Ground-state phase diagram of the hard-core lattice gas on the square lattice

The infinite square lattice consists of the integer points (x, y), with metric R² = x² + y². Each site has an occupation n = 0 or 1, and H = Σ V nᵢnⱼ − Σ μ nᵢ, counting each pair once, with couplings labelled by symmetry class. No two particles may form a pair of class 1, 2, 3, 4 or 5.

class | R² | example | pairs per site
1 | 1 | (0,0) to (1,0) | 2
2 | 2 | (0,0) to (1,1) | 2
3 | 4 | (0,0) to (2,0) | 2
4 | 5 | (0,0) to (2,1) | 4
5 | 8 | (0,0) to (2,2) | 2
6 | 9 | (0,0) to (3,0) | 2
7 | 10 | (0,0) to (3,1) | 4
8 | 13 | (0,0) to (3,2) | 4

Bound the ground-state energy per site, E₀, for all real V₆, V₇, V₈ and μ.

With spatial averages θ = ⟨n⟩ and P = ⟨nᵢnⱼ⟩, the energy per site is E = −μθ + 2V₆P₆ + 4V₇P₇ + 4V₈P₈. An inequality that holds in every state of a small cluster can be averaged over all the cluster's symmetry images. That makes it a linear constraint on these moments in any configuration, periodic or not. Below, a, b, c, … are the values on a cluster's sites, in order, and brackets give the classes of their pairs.

On the 4-site cluster a (0,−1), b (0,0), c (3,0), d (0,1) [ab, ad, bd excluded; bc in class 6; ac, cd in 7], the integer N = a+b−c+d has ⟨N⟩ = 2θ and ⟨N²⟩ = 4θ − 2P₆ − 4P₇, so N(N−1) ≥ 0 gives L₁ = θ − P₆ − 2P₇ ≥ 0.
On the 5-site cluster a (0,0), b (1,0), c (2,0), d (3,1), e (0,3) [ab, ac, bc, bd, cd excluded; ae in 6; ad, be in 7; ce, de in 8], L₂ = ⟨ad(1−e) + e(1−a)(1−b)(1−c)(1−d)⟩ = θ − P₆ − 2P₈ ≥ 0.
On a (1,0), b (2,0), c (0,1), d (0,2), e (3,3) [ab, ac, ad, bc, bd, cd excluded; be, de in 7; ae, ce in 8], L₃ = ⟨e(1−a)(1−b)(1−c)(1−d)⟩ = θ − 2P₇ − 2P₈ ≥ 0.
On a (0,−1), b (1,−1), c (−1,0), d (0,0), e (1,0), f (2,0), g (−1,1), k (0,1), l (1,1), m (2,1), o (0,2), p (1,2), r (2,2) [66 pairs excluded; ao, bp, cf, gm in 6; ap, bo, br, cm, fg, gr in 7; ar, cr in 8], N = a+b+c+d+e+f+g+k+l+m+o+p+r has ⟨N⟩ = 13θ and ⟨N²⟩ = 13θ + 8P₆ + 12P₇ + 4P₈, so (N−1)(N−2) ≥ 0 gives L₄ = 1 − 13θ + 4P₆ + 6P₇ + 2P₈ ≥ 0.
On a (0,−1), b (1,−1), c (2,−1), d (−1,0), e (0,0), f (1,0), g (2,0), k (−1,1), l (0,1), m (1,1), o (2,1), p (0,2), r (1,2), s (2,2) [74 pairs excluded; ap, br, cs, dg, ko in 6; ar, bp, bs, cd, cr, do, gk, ks in 7; as, ck, cp, ds in 8], N = a+b+c+d+e+f+g+k+l+m+o+p+r+s has ⟨N⟩ = 14θ and ⟨N²⟩ = 14θ + 10P₆ + 16P₇ + 8P₈, so (N−1)(N−2) ≥ 0 gives L₅ = 1 − 14θ + 5P₆ + 8P₇ + 4P₈ ≥ 0.
On a (0,−1), b (1,−1), c (2,−1), d (−1,0), e (0,0), f (1,0), g (2,0), k (3,0), l (−1,1), m (0,1), o (1,1), p (2,1), r (3,1), s (−1,2), t (0,2), u (1,2), v (2,2), w (3,2), add these lines, whose means follow the arrows:
  −(l + r) − 2(a + b + c + d + e + f + g + k + m + o + p + t + u + v) → −30θ
  2(at + bu + cv + dg + ek) + lp + mr → 12P₆
  2(ak + as + au + bt + bv + cd + cu + cw + dp + km) + er + gl + lv + rt → 24P₇
  2(av + ct + dv + kt) + ar + bs + bw + cl → 12P₈
  2dk − 2sw → 0, in a further class 9, with R² = 16
  dr + kl − (lw + rs) → 0, in a further class 10, with R² = 17
Over 82 allowed states the least sum is −2, so L₆ = 1 − 15θ + 6P₆ + 12P₇ + 6P₈ ≥ 0.

These, with the obvious P₆ ≥ 0, P₇ ≥ 0 and P₈ ≥ 0, enclose a polytope with 7 vertices. As E is linear, its least value at a vertex bounds E₀ from below.

vertex | k with Lₖ = 0 | θ | P₆ | P₇ | P₈ | E
I | 1, 2, 3 | 0 | 0 | 0 | 0 | 0
II | 1, 2, 4, 5, 6 | 1/9 | 1/9 | 0 | 0 | (2V₆ − μ)/9
III | 1, 2, 3, 4 | 1/9 | 1/18 | 1/36 | 1/36 | (V₆ + V₇ + V₈ − μ)/9
IV | 1, 3, 4, 5 | 1/10 | 0 | 1/20 | 0 | (2V₇ − μ)/10
V | 5, 6 | 1/12 | 0 | 1/48 | 0 | (V₇ − μ)/12
VI | 2, 3, 4, 5, 6 | 1/12 | 0 | 0 | 1/24 | (2V₈ − μ)/12
VII | 6 | 1/15 | 0 | 0 | 0 | −μ/15

Periodic structures realize these:
I: the empty lattice.
II: particles only at (0,0), with periods (3,0), (0,3) (9-site 3×3 cell).
III: particles only where 3x − y ≡ 0 mod 9 (9-site cell).
IV: particles only where 3x − y ≡ 0 mod 10 (10-site √10×√10 cell).
V: particles only where 3x − y ≡ 0 mod 12 (12-site cell).
VI: particles only where 3x + 2y ≡ 0 mod 12 (12-site cell).
VII: particles only where 4x − y ≡ 0 mod 15 (15-site cell).

As all 7 are realized, the bound is always exact. A realized vertex is a ground state wherever no adjacent vertex (in brackets) is lower, for example:
V: 8V₆ ≥ 3V₇ + μ (II), 7V₇ ≥ μ (IV), 2V₈ ≥ V₇ (VI), μ ≥ 5V₇ (VII).
VI: μ ≥ 2V₈ (I), 8V₆ ≥ 6V₈ + μ (II), 4V₆ + 4V₇ ≥ 2V₈ + μ (III), 12V₇ ≥ 10V₈ + μ (IV), V₇ ≥ 2V₈ (V), μ ≥ 10V₈ (VII).
VII: μ ≥ 0 (I), 5V₆ ≥ μ (II), 5V₇ ≥ μ (V), 10V₈ ≥ μ (VI).

The last table starts from the box in which each moment has its own range, and admits the Lₖ by cluster size. It counts the region's vertices and those that a structure realizes. The searches whose results were kept took 0.4 s, with candidate clusters and inequalities already listed.

inequalities | vertices | realized | relative volume
none | 16 | 1 | 829000
up to 4 sites | 8 | 1 | 69100
up to 5 sites | 6 | 1 | 13000
up to 13 sites | 6 | 5 | 1.06
up to 14 sites | 6 | 5 | 1.02
up to 18 sites | 7 | 7 | 1.00